The best order of 9 unequal screened charges in a quartic well

9 classical particles move on the x axis: 4 of kind A (charge q = 2, trap energy 0.5x⁴), 3 of kind B (charge q = 3, trap energy 0.75x⁴) and 2 of kind C (charge q = 6, trap energy 1.5x⁴). A pair at distance r adds qq′ exp(−r)/r. Find the order in the ground state, and enclose its energy E₀.

Bounds, including the cost of other orders, are rounded outwards (lower ones down, upper ones up), and the closest rival's energy down and its slack up. Percentages come from the printed bounds.

In a fixed order each pair energy is convex in x′ − x, so it lies above its tangent at trial positions, a constant force qq′ e⁻ʳ(1 + r)/r². The particles then decouple. With G the net force on one from the others, minimizing qx⁴/4 − Gx gives E ≥ E_trial − Σ [qx⁴/4 − Gx + ¾(G⁴/q)^(1/3)] for that whole order. Take AACBBBCAA at −2.332, −1.864, −1.234, −0.545, 0, 0.545, 1.234, 1.864, 2.332. For each later particle, a row gives the distance, the pair energy and the force on that particle.
A₁ | 0.468, 5.35259, 16.79 | 1.098, 3.64522, 6.965 | 1.787, 0.56227, 0.877 | 2.332, 0.24983, 0.357 | 2.877, 0.11742, 0.158 | 3.566, 0.09513, 0.122 | 4.196, 0.01435, 0.018 | 4.664, 0.00809, 0.01
A₂ | 0.63, 10.14461, 26.247 | 1.319, 1.21639, 2.139 | 1.864, 0.49909, 0.767 | 2.409, 0.22392, 0.317 | 3.098, 0.17485, 0.231 | 3.728, 0.02579, 0.033 | 4.196, 0.01435, 0.018
C₃ | 0.689, 13.11669, 32.154 | 1.234, 4.24657, 7.688 | 1.779, 1.708, 2.668 | 2.468, 1.23628, 1.737 | 3.098, 0.17485, 0.231 | 3.566, 0.09513, 0.122
B₄ | 0.545, 9.57537, 27.145 | 1.09, 2.7761, 5.323 | 1.779, 1.708, 2.668 | 2.409, 0.22392, 0.317 | 2.877, 0.11742, 0.158
B₅ | 0.545, 9.57537, 27.145 | 1.234, 4.24657, 7.688 | 1.864, 0.49909, 0.767 | 2.332, 0.24983, 0.357
B₆ | 0.689, 13.11669, 32.154 | 1.319, 1.21639, 2.139 | 1.787, 0.56227, 0.877
C₇ | 0.63, 10.14461, 26.247 | 1.098, 3.64522, 6.965
A₈ | 0.468, 5.35259, 16.79
particle | G | qx³ | slack
A₁ | −25.297 | −25.364 | 6.9×10⁻⁵
A₂ | −12.962 | −12.953 | 2.0×10⁻⁶
C₃ | −11.388 | −11.274 | 0.00023
B₄ | −0.441 | −0.486 | 0.00038
B₅ | 0 | 0 | 0
B₆ | 0.441 | 0.486 | 0.00038
C₇ | 11.388 | 11.274 | 0.00023
A₈ | 12.962 | 12.953 | 2.0×10⁻⁶
A₉ | 25.297 | 25.364 | 6.9×10⁻⁵
The rows' pair energies sum to 10.0449 + 12.299 + 20.57752 + 14.40081 + 14.57086 + 14.89535 + 13.78983 + 5.35259, and the trap adds 48.73510. The minimum for AACBBBCAA is therefore in [154.6645, 154.6660].

trial for AACBBBCAA | lower | upper | gap/E₀
equal spacing 0.6 from −2.4, matched to the equilibrium | 70 | 158 | 57%
equilibrium rounded to 0.1 | 129 | 156 | 17%
equilibrium rounded to 0.01 | 154.47 | 154.68 | 0.14%
equilibrium rounded to 0.001 | 154.6645 | 154.6660 | 0.00097%

The closest rival, AACBBACBA, taken at −2.332, −1.865, −1.236, −0.547, −0.004, 0.474, 1.09, 1.786, 2.323, has the unbalanced forces −0.045, −0.005, 0.11, −0.027, −0.063, 0.109, −0.14, 0.12, −0.048, so it can't go below its energy less its slack, 154.801 − 0.018 = 154.783. Certifying all 636 orders (up to reflection) at their equilibria, in interval arithmetic, took 0.8 s. The table has the lowest 14 and the highest two.
rank | order | spacings | E, at least
1 | AACBBBCAA | 0.47, 0.63, 0.69, 0.54, 0.54, 0.69, 0.63, 0.47 | 154.6658
2 | AACBBACBA | 0.47, 0.63, 0.69, 0.54, 0.48, 0.62, 0.70, 0.54 | 154.801
3 | AACABBCBA | 0.47, 0.63, 0.61, 0.48, 0.54, 0.69, 0.70, 0.54 | 154.817
4 | AABCBBCAA | 0.46, 0.48, 0.69, 0.70, 0.55, 0.69, 0.63, 0.47 | 154.878
5 | AACBABCBA | 0.47, 0.63, 0.69, 0.47, 0.48, 0.69, 0.70, 0.54 | 154.893
6 | ABCABACBA | 0.54, 0.70, 0.61, 0.48, 0.48, 0.61, 0.70, 0.54 | 154.941
7 | AACBBCABA | 0.47, 0.63, 0.69, 0.55, 0.70, 0.61, 0.48, 0.53 | 154.956
8 | AACBACBBA | 0.47, 0.63, 0.69, 0.49, 0.62, 0.69, 0.54, 0.53 | 154.970
9 | AABCABCBA | 0.46, 0.48, 0.68, 0.62, 0.49, 0.69, 0.70, 0.54 | 154.981
10 | AAACBBCBA | 0.46, 0.42, 0.61, 0.70, 0.55, 0.70, 0.70, 0.54 | 154.995
11 | AABCBACBA | 0.46, 0.48, 0.69, 0.70, 0.49, 0.62, 0.70, 0.54 | 154.998
12 | AACABCBBA | 0.47, 0.63, 0.62, 0.48, 0.70, 0.69, 0.54, 0.53 | 155.004
13 | ABACABCBA | 0.53, 0.48, 0.61, 0.62, 0.49, 0.69, 0.70, 0.54 | 155.062
14 | ABCAABCBA | 0.54, 0.70, 0.61, 0.41, 0.47, 0.69, 0.70, 0.54 | 155.077
635 | CBAAABABC | 0.68, 0.45, 0.39, 0.39, 0.45, 0.45, 0.45, 0.68 | 161.73
636 | CBAAAABBC | 0.68, 0.45, 0.39, 0.38, 0.39, 0.45, 0.52, 0.68 | 161.79
The first equilibrium's energy is at most 154.6659. So 154.6658 ≤ E₀ ≤ 154.6659, and the ground state is AACBBBCAA. Any inequivalent order costs at least 0.13 more, about 0.084% of E₀.